Delsarte–Yudin and Cohn–Woo three-point bounds for 30 particles on the sphere S⁴ with the inverse-cube repulsion 1/r³

N = 30 classical particles lie on the unit sphere in ℝ⁵, and r is the chord between two. The energy E sums 1/r³ over all 435 pairs, and E₀ is its minimum.

Bounds are rounded outwards (lower ones down, upper ones up). The percentages that pairs and triples leave or close come from the printed bounds.

With t = x·y = 1 − r²/2, a pair has f(t) = 1/(2 − 2t)^(3/2). The zonal polynomials of S⁴ are P₁ = t, P₂ = (5t² − 1)/4, P₃ = (7t³ − 3t)/4, P₄ = (21t⁴ − 14t² + 1)/8, P₅ = (33t⁵ − 30t³ + 5t)/8, … By the addition theorem, each structure factor S_k = 1 + (1/15) Σ_pairs P_k(t) is a sum of squares. For h = Σ c_k P_k,
E = 450 c₀ − 15 h(1) + Σ_pairs (f − h) + 15 Σ_(k≥1) c_k S_k,
so E₀ ≥ 450 c₀ − 15 h(1) if h ≤ f and c₁, c₂, … ≥ 0.

Where should h touch f? The uniform moments are ⟨t^j⟩ = 0, 1/5, 0, 3/35, 0, … If S₁ to S_m vanished, a particle's 29 partners would have Σ t^j = 30⟨t^j⟩ − 1 = −1, 5, −1, 11/7, −1, … up to j = m. Rule m, the Gauss or Radau quadrature for these sums, puts w partners at each root t of a polynomial. As f's derivatives are nonnegative, its Hermite interpolant there is an h ≤ f. Each has c_k ≥ 0, and proves E₀ ≥ 15 Σ w f. The last column is the rule's own 1 + Σ w P_(m+1)(t), which no real configuration can make negative. All entries are calculated from the unrounded t and w.
m | polynomial | t (w) | f(t) | lower bound | S_(m+1)
1 | 29t + 1 | −1/29 (29) | 0.3360 | 146.1 | −6.2
2 | (t + 1)(7t − 1) | −1 (4.5), 1/7 (24.5) | 0.1250, 0.4455 | 172.1 | −6.0
3 | 6t² + t − 1 | −1/2 (12.8), 1/3 (16.2) | 0.1925, 0.6495 | 194.78 | −1.5
4 | (t + 1)(7t² − 1) | −1 (1), −0.378 (14), 0.378 (14) | 0.1250, 0.2186, 0.7207 | 199.11 | 0
The rule for m = 5 is the same. Rule 4 has S₆ = 4.4, S₇ = 0, S₈ = 0.51, S₉ = 0, S₁₀ = 2.3, and nothing negative up to k = 18, so by duality those degrees add nothing.

For an explicit h of degree 4, round the nodes to −1, −0.4, −0.4, 0.4, 0.4 (doubled where h is tangent). Calculated unrounded and shown to 5 decimals, f's divided differences are
order 0: 0.125, 0.21343, 0.21343, 0.76073, 0.76073
order 1: 0.14739, 0.22868, 0.68412, 1.90181
order 2: 0.13548, 0.5693, 1.52212
order 3: 0.30987, 1.19104
order 4: 0.62941
h = 0.125 + 0.14739(t + 1) + 0.13548(t + 1)(t + 0.4) + 0.30987(t + 1)(t + 0.4)² + 0.62941(t + 1)(t + 0.4)²(t − 0.4)
= 0.33588 + 0.49355t + 0.8443t² + 1.19104t³ + 0.62941t⁴
= 0.55869 + 1.00399 P₁ + 1.01112 P₂ + 0.68059 P₃ + 0.23977 P₄.
Here f − h = (t + 1)(t + 0.4)²(t − 0.4)² f⁽⁵⁾(ξ)/120 ≥ 0, h(1) = 3.4942 and E₀ ≥ 198.9.

Could real particles follow rule 4? Call its shells A, B, C. The polynomials ℓ_a = Σ ℓ_ak P_k that are 1 on shell a and 0 on the others are 0.0667 + 0.9333 P₂, 0.3785 − 1.3229 P₁ − 1.7014 P₂, 0.5549 + 1.3229 P₁ + 0.768 P₂. Sums of their products would be uniform averages, so a pair in shell c, at t, would carry 30 Σ ℓ_ak ℓ_bk P_k(t)/n_k − ℓ_a(1)δ_bc − ℓ_b(1)δ_ac triangles with the other sides a and b, where n_k = 1, 5, 14 counts harmonics. The table uses the unrounded t and ℓ, and takes each triangle on one of its sides.
ab on c | Gram determinant | count
AA on A | −4 | 0
AB on A | −1.899 | 0
AC on A | −0.387 | 0
BB on A | −0.571 | 0
BC on A | 0 | 14
CC on A | −0.571 | 0
BB on B | 0.463 | 5.177
BC on B | 0.679 | 7.823
CC on B | 0.463 | 5.177
CC on C | 0.679 | 7.823
The counts aren't all integers.

For three distinct particles x, y, z let u = x·y, v = x·z, p = y·z − uv and q = (1 − u²)(1 − v²). The zonal polynomials of the azimuths about x become Q₀ = 1, Q₁ = p, Q₂ = (4p² − q)/3, Q₃ = 2p³ − pq, Q₄ = (16p⁴ − 12p²q + q²)/5, Q₅ = (16p⁵ − 16p³q + 3pq²)/3, … Averaged over triples, M_k[i, j] = 28⟨u^i v^j Q_k⟩ + ⟨u^(i+j) (1 − u²)^k⟩ is positive semidefinite, by the same addition theorem, and the Gram determinant requires q ≥ p². A semidefinite program adds this up to total degree D, and interval arithmetic verifies its bound.
D | moments | nearest shells t (w) with w > 0.06, uncertified | lower bound | seconds
8 | 40 | −1 (1), −0.38 (14), 0.38 (14) | no gain | 0.2
10 | 66 | −1 (1), −0.38 (14), 0.38 (14) | no gain | 0.6
12 | 101 | −1 (1), −0.38 (14), 0.38 (14) | no gain | 1.7
14 | 146 | −1 (1), −0.38 (14), 0.38 (14) | no gain | 5.3

The best of 1000 numerical descents has, numerically, 2 kinds of site (24 + 6). Its pairs lie at t = −1 (×15), −0.417 (×72), −0.408 (×72), −0.333 (×36), −0.250 (×24), 0 (×12), 0.250 (×24), 0.333 (×36), 0.408 (×72), 0.417 (×72), where f = 0.1250, 0.2097, 0.2116, 0.2297, 0.2529, 0.3536, 0.5445, 0.6493, 0.7768, 0.7935 (at the unrounded t). Its verified energy gives 199.11 ≤ E₀ ≤ 200.29. Pairs alone leave 0.59% of the upper bound. Triples close 0% of that at D = 8, 0% at D = 10, 0% at D = 12 and 0% at D = 14, leaving 0.59%.